Temple and Lehmann bounds for an ion with a frozen exponential core in the s wave

In the continuum in three dimensions, H = −½∇² + V(r) in atomic units, with V(r) = −3/r − 2(1/r + 3)e^(−6r). Bound the lowest level E with ℓ = 0, using N-term polynomials in r times r e^(−5r) or in r² times r e^(−6r²) as reduced radial functions. Errors are relative to the binding energy.

Bounds are rounded outwards (lower ones down, upper ones up), and Temple's parameter ρ is rounded down. Errors and the gap come from the printed numbers.

Temple's bound, E ≥ ⟨H⟩ − σ²/(ρ − ⟨H⟩) with σ² = ⟨H²⟩ − ⟨H⟩², follows from (H − E)(H − ρ) ≥ 0. It needs a ρ above ⟨H⟩ and no higher than the rest of this sector's spectrum. Interval arithmetic shows V ≥ −5/r. That Coulomb potential, a constant plus ½[−b/r] with b = 10, adds ½[−b²/(2n + 2)²] to that constant for n nodes. It therefore has its second level at ½[−(10/4)²] ≈ −3.125, so take ρ = −3.125. For reference, node counting gives −7.93565924 < E < −7.93565922. The tables give the N-term Ritz upper bound, that state's variance and Temple bound, and Lehmann's lower bound. Brackets give errors from the middle of the node count's interval.

For u = r e^(−5r), Hu/u = 2/r − 12.5 − 2e^(−6r)/r − 6e^(−6r). ⟨1/r⟩ = 5, ⟨e^(−6r)/r⟩ = 125/64 = 1.953125 and ⟨e^(−6r)⟩ = 125/512 ≈ 0.2441406, so ⟨H⟩ ≈ −7.87109. The square is 4/r² − 50/r + 156.25 − 8e^(−6r)/r² + 26e^(−6r)/r + 150e^(−6r) + 4e^(−12r)/r² + 24e^(−12r)/r + 36e^(−12r), so ⟨H²⟩ ≈ 200.00000 − 250.00000 + 156.25000 − 250.00000 + 50.78125 + 36.62109 + 90.90909 + 24.79339 + 3.38092 ≈ 62.7357 and σ² ≈ 0.7816. Temple subtracts 0.7816/4.746 ≈ 0.1647.
With u normalized and ru added, the matrices of 1, H and H² are S ≈ [[1, 0.3], [0.3, 0.12]], H ≈ [[−7.87109, −2.51294], [−2.51294, −0.560217]] and G ≈ [[62.7357, 18.6746], [18.6746, 25.0833]]. From the unrounded entries, Ritz's equation is λ² − 0.100505λ − 63.5114 ≈ 0. Lehmann's bound, the best Temple bound in the span, is the root below ρ of det(G − ρH − λ(H − ρS)), here λ² − 52.2193λ − 482.089 ≈ 0.
N | Ritz | its σ² | its Temple bound | Lehmann
1 | −7.871 (0.81%) | 0.782 | −8.04 (1.3%) | −8.04 (1.3%)
2 | −7.919 (0.21%) | 1.71 | −8.28 (4.3%) | −8.005 (0.87%)
3 | −7.935648 (0.00014%) | 0.000706 | −7.93580 (0.0018%) | −7.93577 (0.0014%)
4 | −7.9356506 (0.00011%) | 0.000559 | −7.93577 (0.0014%) | −7.93577 (0.0014%)
6 | −7.93565829 (0.000012%) | 0.00110 | −7.93589 (0.0029%) | −7.935695 (0.00045%)
8 | −7.93565912 (1.4×10⁻⁶%) | 0.000132 | −7.935687 (0.00035%) | −7.9356623 (0.000039%)
At N = 8 (60 ms), the Ritz state's innermost 1% of probability carries 89% of σ², and its outermost 1% carries under 1%. The node count's ρ = −1.4 would take Lehmann's bound to −7.9356608 (0.000020%).

For u = r e^(−6r²), Hu/u = −3/r + 18 − 72r² − 2e^(−6r)/r − 6e^(−6r). ⟨1/r⟩ = 4√3/√π ≈ 3.9088201, ⟨r²⟩ = 1/8 = 0.125, ⟨e^(−6r)/r⟩ ≈ 1.1058524 and ⟨e^(−6r)⟩ ≈ 0.19069817, so ⟨H⟩ ≈ −6.082354. The square is 9/r² − 108/r + 324 + 432r − 2592r² + 5184r⁴ + 12e^(−6r)/r² − 36e^(−6r)/r − 216e^(−6r) + 288r e^(−6r) + 864r²e^(−6r) + 4e^(−12r)/r² + 24e^(−12r)/r + 36e^(−12r), so ⟨H²⟩ ≈ 216.00 − 422.15 + 324.00 + 140.72 − 324.00 + 135.00 + 134.54 − 39.81 − 41.19 + 12.81 + 10.99 + 27.58 + 11.06 + 2.05 ≈ 187.60 and σ² ≈ 150.60. Temple subtracts 150.60/2.9574 ≈ 50.92.
Adding r²u gives S ≈ [[1, 0.125], [0.125, 0.0260417]], H ≈ [[−6.08235, −0.767469], [−0.767469, −0.00900613]] and G ≈ [[187.597, 10.5542], [10.5542, 2.94653]]. From the unrounded entries, Ritz's equation is λ² − 2.34877λ − 51.2860 ≈ 0. Lehmann's is λ² + 27.2937λ − 1195.04 ≈ 0.
N | Ritz | its σ² | its Temple bound | Lehmann
1 | −6.08 (23%) | 150.6 | −57.1 (620%) | −57.1 (620%)
2 | −6.08 (23%) | 149 | −56.6 (613%) | −50.9 (541%)
3 | −7.09 (11%) | 145.2 | −43.8 (452%) | −33.4 (321%)
4 | −7.13 (10%) | 152.6 | −45.3 (471%) | −32.6 (311%)
6 | −7.43 (6.4%) | 155 | −43.5 (448%) | −28.1 (254%)
8 | −7.578 (4.5%) | 155 | −42.4 (434%) | −26.0 (228%)
At N = 8 (1.7 s), the Ritz state's innermost 1% of probability carries 82% of σ², and its outermost 1% carries 1%.

With ρ = −3.125, the tables give at best −7.9356623 ≤ E ≤ −7.93565912, a gap of 0.000040%.